Ground-state bootstrap of a soft mode with three components

On the whole of ℝ³, with ħ = 1, H = ½(p_x² + p_y² + p_z²) + V and
  V = −(x² + y² + z²) − 0.25(x² + y² + z²)² − 2(x²y² + x²z² + y²z²) + 0.25(x² + y² + z²)³ − 3x + 0.25xyz.
Bound the ground energy E₀ on both sides.

Bounds, including derived ones, are rounded outwards (lower ones down, upper ones up). Widths, growth factors and percentages come from the printed numbers.

Expanded, V = 0.25x⁶ + 0.75x⁴y² + 0.75x⁴z² + 0.75x²y⁴ + 1.5x²y²z² + 0.75x²z⁴ + 0.25y⁶ + 0.75y⁴z² + 0.75y²z⁴ + 0.25z⁶ − 0.25x⁴ − 2.5x²y² − 2.5x²z² − 0.25y⁴ − 2.5y²z² − 0.25z⁴ + 0.25xyz − x² − y² − z² − 3x. The ground state is invariant under (y, z) → (−y, −z) and (y, z) → (z, y). The partial derivatives of V are
  V_x = 1.5x⁵ + 3x³y² + 3x³z² + 1.5xy⁴ + 3xy²z² + 1.5xz⁴ − x³ − 5xy² − 5xz² + 0.25yz − 2x − 3
  V_y = 1.5x⁴y + 3x²y³ + 3x²yz² + 1.5y⁵ + 3y³z² + 1.5yz⁴ − 5x²y − y³ − 5yz² + 0.25xz − 2y
  V_z = 1.5x⁴z + 3x²y²z + 3x²z³ + 1.5y⁴z + 3y²z³ + 1.5z⁵ − 5x²z − 5y²z − z³ + 0.25xy − 2z
Stationarity, ⟨[H, O]⟩ = 0, gives
  O = xp_x: ⟨p_x²⟩ = 1.5⟨x⁶⟩ + 3⟨x⁴y²⟩ + 3⟨x⁴z²⟩ + 1.5⟨x²y⁴⟩ + 3⟨x²y²z²⟩ + 1.5⟨x²z⁴⟩ − ⟨x⁴⟩ − 5⟨x²y²⟩ − 5⟨x²z²⟩ + 0.25⟨xyz⟩ − 2⟨x²⟩ − 3⟨x⟩
  O = yp_y: ⟨p_y²⟩ = 1.5⟨x⁴y²⟩ + 3⟨x²y⁴⟩ + 3⟨x²y²z²⟩ + 1.5⟨y⁶⟩ + 3⟨y⁴z²⟩ + 1.5⟨y²z⁴⟩ − 5⟨x²y²⟩ − ⟨y⁴⟩ − 5⟨y²z²⟩ + 0.25⟨xyz⟩ − 2⟨y²⟩
  O = p_x: 1.5⟨x⁵⟩ + 3⟨x³y²⟩ + 3⟨x³z²⟩ + 1.5⟨xy⁴⟩ + 3⟨xy²z²⟩ + 1.5⟨xz⁴⟩ − ⟨x³⟩ − 5⟨xy²⟩ − 5⟨xz²⟩ + 0.25⟨yz⟩ − 2⟨x⟩ − 3 = 0
So E₀ = ⟨ε⟩, with ε = x⁶ + 3x⁴y² + 3x⁴z² + 3x²y⁴ + 6x²y²z² + 3x²z⁴ + y⁶ + 3y⁴z² + 3y²z⁴ + z⁶ − 0.75x⁴ − 7.5x²y² − 7.5x²z² − 0.75y⁴ − 7.5y²z² − 0.75z⁴ + 0.625xyz − 2x² − 2y² − 2z² − 4.5x.

Every state has ⟨O†O⟩ ≥ 0, and the ground state also has ⟨O†[H, O]⟩ ≥ 0, as O cannot lower its energy.

Give weight 1 to x, y and z and weight 3 to each momentum. Both conditions, for all O up to a total weight, and stationarity, for products of two such O, form a semidefinite program in the moments. Its least and greatest ⟨H⟩ bound E₀, and its duals are checked exactly. The width between the bounds is relative to the zero-point energy, E₀ − min V ≈ 4.60.

constraints | free moments | lower | upper | width | seconds
⟨V⟩ with position moments only | 29 | −8.0626 | none | — | 0.03
weight 3, without ⟨O†[H, O]⟩ ≥ 0 | 28 | −4.07 | none | — | 0.04
weight 3 (23 operators) | 37 | −4.07 | 0.58 | 1.0 | 0.08
weight 4 (47 operators) | 85 | −3.522 | −2.96 | 0.12 | 0.5
weight 5 (86 operators) | 159 | −3.4696 | −3.25 | 0.048 | 4
weight 6 (150 operators) | 259 | −3.46133 | −3.437 | 0.0053 | 24

Trial states give E₀ ≤ −3.32 (Hartree product) and E₀ ≤ −3.46117 (24 oscillator states a variable). The bootstrap's upper bound passes the first at weight 6.

With constraints left out at weight 4, each bound's distance from the opposite end of the best interval, [−3.46133, −3.46117], grows by the factor in brackets:

restriction | lower | upper
no O above weight 3 mixes three variables | −3.523 (×1.0) | −2.92 (×1.1)
⟨O†O⟩ only without momenta | −7.69 (×70) | 0.57 (×8.0)
⟨O†[H, O]⟩ ≥ 0 only to weight 3, stationarity kept | −3.530 (×1.1) | −2.85 (×1.2)
⟨O†O⟩ only to weight 3 | −4.07 (×10) | 0.07 (×7.0)
no O of weight 4 acts on x | −3.70 (×3.9) | 0.22 (×7.3)

The same constraints bound other means. The further columns are uncertified.

mean of | certified at weight 4 | a loose optimum at weight 3, without ⟨O†[H, O]⟩ ≥ 0 | Hartree product state
x | [0.97, 1.12] | 1.06 | 1.09
x² | [1.21, 1.38] | 1.25 | 1.33
y² | [0.42, 0.64] | 0.71 | 0.46
x²y² | [0.52, 0.75] | 0.88 | 0.61
yz | [−0.29, 0.18] | −0.037 | 0 within 10⁻⁴
x⁴ | [2.04, 2.53] | 2.09 | 2.33
p_x² | [1.90, 2.12] | 2.12 | 2.09

O = y − z − 0.05xy + 0.05xz − 0.17y³ + 0.06y²z − 0.06yz² + 0.17z³ has zero mean, ⟨O[H, O]⟩ ≤ 0.5842 and ⟨O²⟩ ≥ 0.3466, so E₁ − E₀ ≤ 1.686 (diagonalization gives 0.802). A Gaussian with variances 0.11, 0.34 and 0.34, centred at (1.1, 0, 0), gives E₀ ≤ −2.933, above the best upper bound by 11% of the zero-point energy. The harmonic approximation min V + ½Σω, with min V ≈ −8.063 and ω ≈ 2.70, 3.24, 6.10, gives −2.043, which is provably too high.